Replacing an exponential by a rational function for an exponential well in three dimensions

(a) A particle in three dimensions has H = −∇² + V with V = −20e^(−r) (ħ²/2m = 1). E₀ is its lowest energy with angular momentum ℓ = 2. Enclose E₀ using only rational arithmetic for the lower bound.
(b) As in (a), with V = −80e^(−r).

Bounds are rounded outwards (lower ones down, upper ones up). Gaps and percentages come from the rounded numbers as printed.

(a) Writing ψ = r²Yf(r), with Y a spherical harmonic, makes f a radial function in 7 dimensions, with ∇²f = f″ + 6f′/r and weight r⁶.

For real W(r), integrating ‖f′ + Wf‖² by parts gives H = A†A + U, with A = d/dr + W and U = V + div W − W², where div W = W′ + 6W/r (it is enough to treat f that vanish near r = 0). As A†A ≥ 0, E₀ ≥ inf U, and a number lies under U if the difference can be written with no negative term. Cutting the series of e^r makes the well deeper, so V may be replaced by a rational function under it.

With V ≥ −20/(1 + r) and W = 3/2,
  div W − W² = −9(r − 4)/(4r)
  r(r + 1)(U + 9/2) = 9r²/4 − 35r/4 + 9 = (9/4)(r − 2)² + r/4 ≥ 0
so E₀ ≥ −9/2 = −4.5.

With V ≥ −20/(1 + r + r²/2) and W = 4/3,
  div W − W² = −8(2r − 9)/(9r)
  r(r² + 2r + 2)(U + 2) = 2r³/9 + 76r²/9 − 212r/9 + 16 = (r − 4/3)²(2r/9 + 9) + r²/27 + 4r/81 ≥ 0
so E₀ ≥ −2.

With V ≥ −20/(1 + r + r²/2 + r³/6) and W = 5/4,
  div W − W² = −5(5r − 24)/(16r)
  r(r³ + 3r² + 6r + 6)(U + 8/5) = 3r⁴/80 + 609r³/80 + 909r²/40 − 2991r/40 + 45 = (r − 1)²(3r²/80 + 123r/16 + 97/16) + 32(r − 11/10)² + r/16 + 87/400 ≥ 0
so E₀ ≥ −8/5 = −1.6.

Upper bound. With the true V, f = e^(−ar) has ⟨H⟩ = a² − 20(2a/(2a + 1))⁷, least near a = 1.56. For a = 3/2, E₀ ≤ 9/4 − 20(3/4)⁷ = −1719/4096 < −0.419.

So −1.600 ≤ E₀ ≤ −0.419, a gap of 48% of the kinetic energy (2.44). Numerically (uncertified) E₀ ≈ −0.4314. On the same scale the lower bounds −4.500, −2.000 and −1.600 miss it by 167%, 64% and 48%, and the upper by 0.51%.

(b) With V ≥ −80/(1 + r) and W = 3,
  div W − W² = −9(r − 2)/r
  r(r + 1)(U + 218/7) = 155r²/7 − 279r/7 + 18 = (155/7)(r − 9/10)² + 9/140 ≥ 0
so E₀ ≥ −218/7 > −31.15.

With V ≥ −80/(1 + r + r²/2) and W = 18r/(r² + 2r + 2),
  div W − W² = −18(13r² − 12r − 14)/(r² + 2r + 2)²
  (r² + 2r + 2)²(U + 114/5) = 114r⁴/5 + 456r³/5 − 1058r²/5 + 392r/5 + 116/5 = (r − 1)²(114r²/5 + 684r/5 + 71/5) + 25(r − 3/5)² ≥ 0
so E₀ ≥ −114/5 = −22.8.

Upper bound. With the true V, f = e^(−ar) has ⟨H⟩ = a² − 80(2a/(2a + 1))⁷, least near a = 3.70. For a = 7/2, E₀ ≤ 49/4 − 80(7/8)⁷ < −19.16.

So −22.80 ≤ E₀ ≤ −19.16, a gap of 26% of the kinetic energy (13.9). Numerically (uncertified) E₀ ≈ −19.677. On the same scale the lower bounds −31.15 and −22.80 miss it by 83% and 22%, and the upper by 3.7%.